Hydrogen in a narrow cone with a Robin wall: Temple and Lehmann bounds

In atomic units, H = −½∇² − 1/r acts in the 3D continuum region r < 4, cos θ > √(3/5), with ∂ψ/∂r = 0.25ψ at r = 4 and ψ = 0 on the cone. Enclose E, the lowest level with the angular factor 5cos³θ − 3cos θ. Levels are counted within that sector.

Bounds, including intermediate ones, are rounded outwards (lower ones down, upper ones up). Gaps come from the printed numbers.

If E < ρ ≤ E₂, the second level, then (H − E)(H − ρ) ≥ 0. That gives Temple's E ≥ ⟨H⟩ − variance/(ρ − ⟨H⟩) whenever ⟨H⟩ < ρ. A polynomial with one node whose local energy Hψ/ψ is proved to exceed 1.8 shows that E₂ does too. Take ρ = 1.8.

The angular factor is an eigenfunction of the angular Laplacian with eigenvalue −12. Put r = 4x and write the radial function as r³ f(x). On 0 < x < 1,
  Hf = [−x f″ − 8f′ − 8f]/(32x).
The measure is x⁸ dx, and f needs f′(1) = −2f(1). The first three basis functions are
  f₁ = 3 − 2x,  Hf₁ = −(1/4)/x + 1/2
  f₂ = 4x − 3x²,  Hf₂ = −1/x + 11/16 + (3/4)x
  f₃ = 5x² − 4x³,  Hf₃ = −45/16 + (5/2)x + x²
i, j | ⟨fᵢ, fⱼ⟩ | ⟨fᵢ, Hfⱼ⟩ | ⟨Hfᵢ, Hfⱼ⟩
1, 1 | 9/55 | 41/1440 | 11/2016
1, 2 | 17/110 | 109/3960 | 1063/161280
2, 2 | 21/143 | 14/495 | 9841/887040
1, 3 | 125/858 | 7/264 | 1939/253440
2, 3 | 38/273 | 197/6864 | 1943/126720
3, 3 | 181/1365 | 731/24024 | 2533/109824

Alone, f₁ has ⟨H⟩ = 451/2592 ≈ 0.173997 and variance 0.0030694. Subtracting 0.0030694/1.6260 ≈ 0.001888 gives E ≥ 0.17210.
The 2×2 secular equation 3312ε² − 6830ε + 1079 = 0 has roots 0.17240 and 1.8899 (rounded up), so E ≤ 0.17240. Lehmann's vector, which maximizes the Temple bound, is near
  f = 24f₁ − 7f₂ = 72 − 76x + 21x²,
  Hf = 1/x + 115/16 − (21/4)x,
with ⟨H⟩ = 54938/318681 ≈ 0.172391828 and variance 2.346e-6. Subtracting 2.346e-6/1.628 ≈ 0.000001441 gives E ≥ 0.17239038.
The 3×3 secular equation ε³ − 6.300783ε² + 8.855479ε − 1.344474 ≈ 0 has roots 0.17240, 1.8032 and 4.3253 (rounded up), so E ≤ 0.17240. Lehmann's vector is near
  f = 35f₁ − 8f₂ − f₃ = 105 − 102x + 19x² + 4x³,
  Hf = −(3/4)/x + 237/16 − (17/2)x − x²,
with ⟨H⟩ ≈ 0.17240957 and variance 3.113e-5. Subtracting 3.113e-5/1.628 ≈ 0.00001912 gives E ≥ 0.1723904.

The gap is given relative to Δ = E₂ − E ≈ 1.63:
functions | Ritz upper | Temple with Ritz's vector | Lehmann lower | gap/Δ | seconds
1 | 0.1740 | 0.1721 | 0.1721 | 0.0012 | 0.001
2 | 0.17239059 | 0.17239017 | 0.17239038 | 1.3e-7 | 0.002
3 | 0.17239057 | 0.17239028 | 0.17239044 | 8.0e-8 | 0.003

The sector's lowest level of H + g/r is concave in g, with slope ⟨1/r⟩. Local-energy bounds put it above 0.201950 at g = 0.1, above 0.142800 at g = −0.1 and below 0.172391 at g = 0. The two chords give 0.29559 ≤ ⟨1/r⟩ ≤ 0.29591.